The 3dδ level of LiHe⁴⁺ at R = 8 bohr

An electron in ℝ³ has H = −½Δ − 3/r_A − 2/r_B in atomic units, with A and B fixed 8 apart. In ξ = (r_A+r_B)/8 and η = (r_B−r_A)/8, 3dδ has axial angular momentum m = 2, no node in ξ and no node in η. We enclose the 3dδ eigenvalue E.

Bounds are rounded outwards (lower ones down, upper ones up). Gaps and percentages come from the printed numbers, unless stated otherwise.

At R = 0 the level is the 3d state of charge 5, at −25/18. At large R, 3dδ becomes A's n = 3 parabolic state with n₁ = 0, n₂ = 0, at −1/2. The multipole series −1/2 − 2/R + 8/R³ estimates −0.7344, without proof.

With E = −(1/32)p², 2r_Ar_B(H−E) splits into
X = −∂(ξ²−1)∂ + 4/(ξ²−1) + p²(ξ²−1) − 40ξ on ξ > 1 and Y = −∂(1−η²)∂ + 4/(1−η²) + p²(1−η²) − 8η on |η| < 1.
Let α be X's lowest eigenvalue, and β Y's lowest. Both grow with p, and they cancel at the p of 3dδ. So any p and λ with α ≥ λ ≥ −β prove E ≥ −(1/32)p², and the reverse inequalities prove the reverse.

For a lower bound take p = 4.9 and λ = −20.5, and put ν = 40/2p = 200/49 and x = 9.8(ξ−1). Expand in Laguerre functions, f = x e^(−x/2) Σ cₖLₖ⁽²⁾(x), whose squared norms go as the binomials C(k+2,2). X is the diagonal 19.6(k+3/2) − ν(ν−1) − 40, plus D†D with D = x d/dx + x/2 − 151/49, minus 19.6/(x+19.6). D†D is a sum of squares that link neighbouring k. The last term is −1 plus more squares, since f²x/(x+19.6) is the minimum of (f−d)² + xd²/19.6 over a second series d with coefficients dₖ. Dropping the squares that reach k ≥ 2 can only lower X + 20.5. It leaves a diagonal tail ≥ 35.5 and this form, exact in the proof and rounded here:
−3.678c₀² + 47.77c₁² + (2.082c₀ + 3c₁)² + (c₀ − d₀)² + 3(c₁ − d₁)² + 0.1531(d₀ − d₁)².
Gaussian elimination, here and below on the exact form, gives the pivots 1.15 (d₀), 0.788 (c₀), 3.11 (d₁), 9.05 (c₁). Each negative one counts an eigenvalue under λ, and with no negative pivot, α ≥ −20.5.

On series Σ (2l+1)uₗPₗ⁽²⁾(η) of associated Legendre functions, Y − 20.5 has the form Σ C(l+2,4)[(2l+1)(l²+l−28.5)uₗ² + 8(l+3)(uₗ−uₗ₊₁)² + 24.01(l+3)(l+4)(uₗ−uₗ₊₂)²/(2l+3)]. Dropping the squares that reach l ≥ 8 leaves a tail ≥ 43.5 and this symmetric 6×6 band matrix:
l | diagonal | to l+1 | to l+2 | pivot
2 | 30.4 | −40 | −102.9 | 30.4
3 | 262.7 | −240 | −560.2 | 210
4 | 1869 | −840 | −1833 | 850
5 | 8872 | −2240 | −4654 | 3390
6 | 21398 | −5040 | – | 6061
7 | 61669 | – | – | 24907
With no negative pivot, β ≥ 20.5 and E ≥ −(1/32)(4.9)² ≥ −0.751.

For an upper bound keep every square, but set the coefficients with k ≥ 2 or l ≥ 8 to zero, which can only raise α and β. At p = 4.85, λ = −20.6 and ν = 400/97, X + 20.6 gives
−4.181c₀² + 45.66c₁² + (2.124c₀ + 3c₁)² + 3(1.124c₁)² + (c₀ − d₀)² + 3(c₁ − d₁)² + 0.1546(d₀ − d₁)² + 0.6186d₁²,
which is about −3.7 at (d₀, c₀, d₁, c₁) = (5, 7, 0, −1), so α < −20.6. Y − 20.6 gives Σ C(l+2,4)[(2l+1)(l²+l−28.6)uₗ² + 8(l+3)(uₗ−uₗ₊₁)² + 23.5225(l+3)(l+4)(uₗ−uₗ₊₂)²/(2l+3)], which is about −8022 at (u₂, u₃, u₄, u₅, u₆, u₇) = (100, 38, 14, 4, 1, 0). So β < 20.6 and E < −0.735.

Keeping N Laguerre and L Legendre terms, and tuning p, gives these bounds on E. The spreads are the distances between the two bounds on α, and on β, at the true p.
N | L | α spread | β spread | lower | upper | gap/(−E) | time
0 | 0 | – | – | −1.92 | none | – | 5 ms
2 | 2 | 0.04 | 21 | −1.60 | −0.68 | 124% | 6 ms
2 | 4 | 0.04 | 6 | −0.948 | −0.735 | 29% | 6 ms
2 | 6 | 0.04 | 0.2 | −0.7462 | −0.7415 | 0.63% | 8 ms
3 | 8 | 2×10⁻⁶ | 0.001 | −0.741919 | −0.741889 | 0.0040% | 7 ms
3 | 10 | 2×10⁻⁶ | 5×10⁻⁶ | −0.74189100 | −0.74189084 | 2.2×10⁻⁵% | 10 ms
4 | 12 | 4×10⁻⁹ | 1×10⁻⁸ | −0.74189085561 | −0.74189085531 | 4.0×10⁻⁸% | 8 ms
The first row, with no squares, solves 6p + 20/p − 400/p² = 43. With long cuts but one whole group of squares omitted, the bound is −1.47 without p²(1−η²) (98% too low), −0.823 without 8(1−η) (11% too low), −0.811 without D†D (9.3% too low) and −0.7451 without the differences of the dₖ (0.43% too low). The estimate −0.7344 was 1.0% too high.

Uncertified, the eigenfunctions of X and Y for 3dδ have ⟨ξ⟩ = 1.378, ⟨ξ²⟩ = 1.945, ⟨η⟩ = 0.627 and ⟨η²⟩ = 0.444. So ⟨1/r_A⟩ = (1/4)(1.378 + 0.627)/(1.945 − 0.444) = 0.334, ⟨1/r_B⟩ = (1/4)(1.378 − 0.627)/(1.945 − 0.444) = 0.125. Their unrounded values give ⟨−½Δ⟩ = 0.511 and, by the virial theorem, dE/dR = 0.029.

Changing B's charge at R = 8, cuts that reach a gap of 0.01% before rounding give:
Z_B | p | N | L | E
0 | 4.0 | 2 | 8 | [−0.50004, −0.49999]
0.5 | 4.2 | 2 | 9 | [−0.55923, −0.55918]
1 | 4.5 | 3 | 8 | [−0.61920, −0.61916]
1.5 | 4.7 | 3 | 8 | [−0.68003, −0.67999]
2 | 4.9 | 3 | 8 | [−0.74192, −0.74188]
2.5 | 5.1 | 3 | 8 | [−0.80551, −0.80547]
3 | 5.3 | 3 | 4 | [−0.88091, −0.88086]
The lowest m = 2 level is concave in Z_B, with slope −⟨1/r_B⟩, so the chords beside 2 prove 0.123 ≤ ⟨1/r_B⟩ ≤ 0.128.